Bounds on LiH₅⁶⁺ (triangle with its midpoints, R = 1.5 bohr) carried over from other molecules

Two electrons move in the continuum around fixed nuclei: Li, H(1) and H(2) form an equilateral triangle of side 2R, and H(3), H(4) and H(5) are the midpoints of the sides opposite them, in that order, where R = 1.5. In atomic units Ĥ = h₁ + h₂ + 1/r₁₂, with h = −∇²/2 − 3/r_Li − 1/r_H(1) − 1/r_H(2) − 1/r_H(3) − 1/r_H(4) − 1/r_H(5). Energies omit the nuclear repulsion, 7·1/1.5 + 2·3/1.5 + 2·1/2.598 + 3/2.598 + 1/3 + 2·3/3 ≈ 12.925. The point group is C2v, with Li at (0, 0, 1.30), H(1) at (0, 1.50, −1.30), H(3) at (0, 0, −1.30) and H(4) at (0, −0.75, 0) and the others placed by symmetry. How well do certified results for other charges and sizes bound the energy E of its lowest singlet and triplet, with no new integral?

Bounds are rounded outwards (lower ones down, upper ones up), with L/κ and its weighted sum rounded down and the cost of missing charge up. Percentages come from the printed numbers.

Let another molecule have the certified lower bound L, and fit on some of these centres when enlarged κ times. Scaling gives κT − ΣZ/r + 1/r₁₂ ≥ L/κ with its charges Z, where T is the kinetic energy. Averaging over equivalent placings shares those charges out. From a library of solved molecules of comparable charge and size, a linear program picks some, with weights w that use no more repulsion than Ĥ has (Σw ≤ 1), and leave a share t = 1 − Σwκ ≥ 0 of T. If charges totalling z are missing once w is rounded down, they and tT are bounded like a hydrogenic atom, which costs z²/t for singlets and 5z²/(8t) for triplets. Then E is at least Σ wL/κ less that cost. Each row names a molecule, its charges and the centres that it is put on, and κ is the first two centres' distance here over that in the molecule (rounded up if irrational).

singlets of diatomics | L | κ | Z at Li | Z at H(1) | Z at H(3) | Z at H(4) | L/κ | w
Li₂⁴⁺ (3, 3) on Li, H(4) | −10.670 | 1.5/3 = 0.5 | 3 | 0 | 0 | 1.5 | −21.340 | 0.196
Be₂⁶⁺ (4, 4) on Li, H(1) | −18.805 | 3/2.5 = 1.2 | 4 | 2 | 0 | 0 | −15.671 | 0.25
B₂⁸⁺ (5, 5) on Li, H(3) | −29.508 | 2.598076/2 ≈ 1.29904 | 5 | 0 | 5 | 0 | −22.716 | 0.2
B₂⁸⁺ (5, 5) on H(1), H(4) | −29.508 | 2.598076/2 ≈ 1.29904 | 0 | 2.5 | 0 | 2.5 | −22.716 | 0.2
C₂¹⁰⁺ (6, 6) on Li, H(4) | −44.857 | 1.5/1.25 = 1.2 | 6 | 0 | 0 | 3 | −37.381 | 0.068
weighted sum |  | 0.999216 | 2.996 | 1 | 1 | 0.998 | −19.7287 | 0.914

With z = 0.004 + 2·0.002 and t = 0.000784, E ≥ −19.7287 − 0.0817 = −19.8104.

singlets of up to four centres | L | κ | Z at Li | Z at H(1) | Z at H(3) | Z at H(4) | L/κ | w
Be₂Li⁹⁺ (4, 3, 4) on Li, H(4), H(3) | −24.262 | 1.5/1.25 = 1.2 | 4 | 0 | 4 | 1.5 | −20.219 | 0.047
Li₂H₂⁶⁺ (3, 1, 1, 3) on Li, H(4), H(3), H(1) | −13.601 | 1.5/1.25 = 1.2 | 3 | 1.5 | 1 | 0.5 | −11.335 | 0.349
LiHe₂⁵⁺ (3, 2, 2) on Li, H(4), H(2) | −10.387 | 1.5/2 = 0.75 | 3 | 1 | 0 | 1 | −13.850 | 0.19
Be₂Li⁹⁺ (4, 3, 4) on Li, H(4), H(2) | −23.817 | 1.5/1.25 = 1.2 | 4 | 2 | 0 | 1.5 | −19.848 | 0.142
He₂H₂⁴⁺ (2, 1, 2, 1) on Li, H(4), H(3), H(5) | −6.335 | 1.5/2.5 = 0.6 | 2 | 0 | 2 | 1 | −10.559 | 0.19
LiHe₂H⁶⁺ (3, 2, 1, 2) on Li, H(4), H(3), H(5) | −15.499 | 1.5/1.25 = 1.2 | 3 | 0 | 1 | 2 | −12.916 | 0.079
weighted sum |  | 0.9969 | 2.99 | 0.9975 | 0.996 | 0.996 | −13.3827 | 0.997

With z = 0.01 + 2·0.0025 + 0.004 + 2·0.004 and t = 0.0031, E ≥ −13.3827 − 0.2352 = −13.6179.

singlets of up to six centres | L | κ | Z at Li | Z at H(1) | Z at H(3) | Z at H(4) | L/κ | w
HeH₅⁵⁺ (2, 1, 1, 1, 1, 1) on Li, H(1), H(2), H(3), H(4), H(5) | −6.981 | 3/4 = 0.75 | 2 | 1 | 1 | 1 | −9.308 | 0.639
BeLiHe⁷⁺ (4, 2, 3) on Li, H(4), H(2) | −18.381 | 1.5/1.5 = 1 | 4 | 1.5 | 0 | 1 | −18.381 | 0.131
CB⁹⁺ (6, 5) on Li, H(3) | −40.480 | 2.598076/1.25 ≈ 2.07847 | 6 | 0 | 5 | 0 | −19.476 | 0.072
NB¹⁰⁺ (7, 5) on Li, H(1) | −52.809 | 3/1.25 = 2.4 | 7 | 2.5 | 0 | 0 | −22.004 | 0.065
LiHe₂⁵⁺ (3, 2, 2) on Li, H(4), H(5) | −11.419 | 1.5/2 = 0.75 | 3 | 0 | 0 | 2 | −15.226 | 0.061
Be₂Li⁹⁺ (4, 4, 3) on Li, H(4), H(5) | −26.987 | 1.5/1.25 = 1.2 | 4 | 0 | 0 | 3.5 | −22.490 | 0.03
weighted sum |  | 0.99764984 | 2.992 | 0.998 | 0.999 | 0.997 | −12.7918 | 0.998

With z = 0.008 + 2·0.002 + 0.001 + 2·0.003 and t = 0.00235016, E ≥ −12.7918 − 0.1537 = −12.9455. From above, the library's best singlet trial function for this shape, that of HeH₅⁵⁺ (2, 1, 1, 1, 1, 1) on Li, H(1), H(2), H(3), H(4), H(5), with κ = 0.75, has T ≤ 2.400, 1/r₁₂ ≤ 0.574 and Σ1/r ≥ 2.463 at Li, 0.672 at H(1)/H(2), 0.965 at H(3) and 1.356 at H(4)/H(5), so E ≤ 2.400/0.75² + (0.574 − 3·2.463 − 2·0.672 − 0.965 − 2·1.356)/0.75 ≤ −11.514.

triplets of diatomics | L | κ | Z at Li | Z at H(1) | Z at H(3) | Z at H(4) | L/κ | w
LiHe³⁺ (3, 2) on Li, H(4) | −7.841 | 1.5/3 = 0.5 | 3 | 0 | 0 | 1 | −15.682 | 0.186
Li₂⁴⁺ (3, 3) on Li, H(4) | −10.670 | 1.5/3 = 0.5 | 3 | 0 | 0 | 1.5 | −21.340 | 0.158
Be₂⁶⁺ (4, 4) on Li, H(1) | −18.805 | 3/2.5 = 1.2 | 4 | 2 | 0 | 0 | −15.671 | 0.226
B₂⁸⁺ (5, 5) on Li, H(3) | −29.508 | 2.598076/2 ≈ 1.29904 | 5 | 0 | 5 | 0 | −22.716 | 0.2
B₂⁸⁺ (5, 5) on H(1), H(4) | −29.508 | 2.598076/2 ≈ 1.29904 | 0 | 2.5 | 0 | 2.5 | −22.716 | 0.218
C₂¹⁰⁺ (6, 6) on Li, H(4) | −44.837 | 1.5/1.25 = 1.2 | 6 | 0 | 0 | 3 | −37.365 | 0.009
weighted sum |  | 0.99699872 | 2.99 | 0.997 | 1 | 0.995 | −19.6618 | 0.997

With z = 0.01 + 2·0.003 + 2·0.005 and t = 0.00300128, E ≥ −19.6618 − 0.1408 = −19.8026.

triplets of up to five centres | L | κ | Z at Li | Z at H(1) | Z at H(3) | Z at H(4) | L/κ | w
Li₂H₂⁶⁺ (3, 1, 1, 3) on Li, H(4), H(3), H(1) | −13.595 | 1.5/1.25 = 1.2 | 3 | 1.5 | 1 | 0.5 | −11.330 | 0.295
H₅³⁺ (1, 1, 1, 1, 1) on H(4), Li, H(5), H(3), H(2) | −3.305 | 1.5/3 = 0.5 | 1 | 0.5 | 1 | 1 | −6.610 | 0.147
BeLiHe⁷⁺ (4, 2, 3) on Li, H(4), H(2) | −17.266 | 1.5/1.5 = 1 | 4 | 1.5 | 0 | 1 | −17.266 | 0.278
OBe¹⁰⁺ (8, 4) on Li, H(3) | −49.039 | 2.598076/1.25 ≈ 2.07847 | 8 | 0 | 4 | 0 | −23.594 | 0.032
He₄⁶⁺ (2, 2, 2, 2) on Li, H(4), H(3), H(5) | −9.590 | 1.5/2 = 0.75 | 2 | 0 | 2 | 2 | −12.787 | 0.213
BHe₂⁷⁺ (5, 2, 2) on Li, H(1), H(2) | −21.718 | 3/1.5 = 2 | 5 | 2 | 0 | 0 | −10.859 | 0.032
weighted sum |  | 0.99576104 | 2.986 | 0.997 | 0.996 | 0.9985 | −12.9401 | 0.997

With z = 0.014 + 2·0.003 + 0.004 + 2·0.0015 and t = 0.00423896, E ≥ −12.9401 − 0.1075 = −13.0476.

triplets of up to six centres | L | κ | Z at Li | Z at H(1) | Z at H(3) | Z at H(4) | L/κ | w
HeH₅⁵⁺ (2, 1, 1, 1, 1, 1) on Li, H(1), H(2), H(3), H(4), H(5) | −6.809 | 3/4 = 0.75 | 2 | 1 | 1 | 1 | −9.079 | 1
weighted sum |  | 0.75 | 2 | 1 | 1 | 1 | −9.0790 | 1

With z = 1 and t = 0.25, E ≥ −9.0790 − 2.5000 = −11.5790. From above, the library's best triplet trial function for this shape, that of HeH₅⁵⁺ (2, 1, 1, 1, 1, 1) on Li, H(1), H(2), H(3), H(4), H(5), with κ = 0.75, has T ≤ 2.730, 1/r₁₂ ≤ 0.391 and Σ1/r ≥ 2.360 at Li, 0.743 at H(1)/H(2), 1.191 at H(3) and 1.264 at H(4)/H(5), so E ≤ 2.730/0.75² + (0.391 − 3·2.360 − 2·0.743 − 1.191 − 2·1.264)/0.75 ≤ −11.005.

Solving this system directly shows the losses. In brackets is each bound's distance from the direct upper bound, relative to the ionization energy (the ion's ground energy, from a separate trial function, less this level's upper bound: −6.928 + 12.210 = 5.282 for ¹A₁, −6.928 + 11.140 = 4.212 for ³A₁):

spin | direct enclosure | direct, without electron repulsion | carried lower bounds | carried upper bound
singlet | [−12.2106669, −12.2106222] | −13.872 (31%) | −19.8104 (144%), −13.6179 (27%), −12.9455 (14%) | −11.514 (13%)
triplet | [−11.140924, −11.140746] | −11.735 (14%) | −19.8026 (206%), −13.0476 (45%), −11.5790 (10%) | −11.005 (3.2%)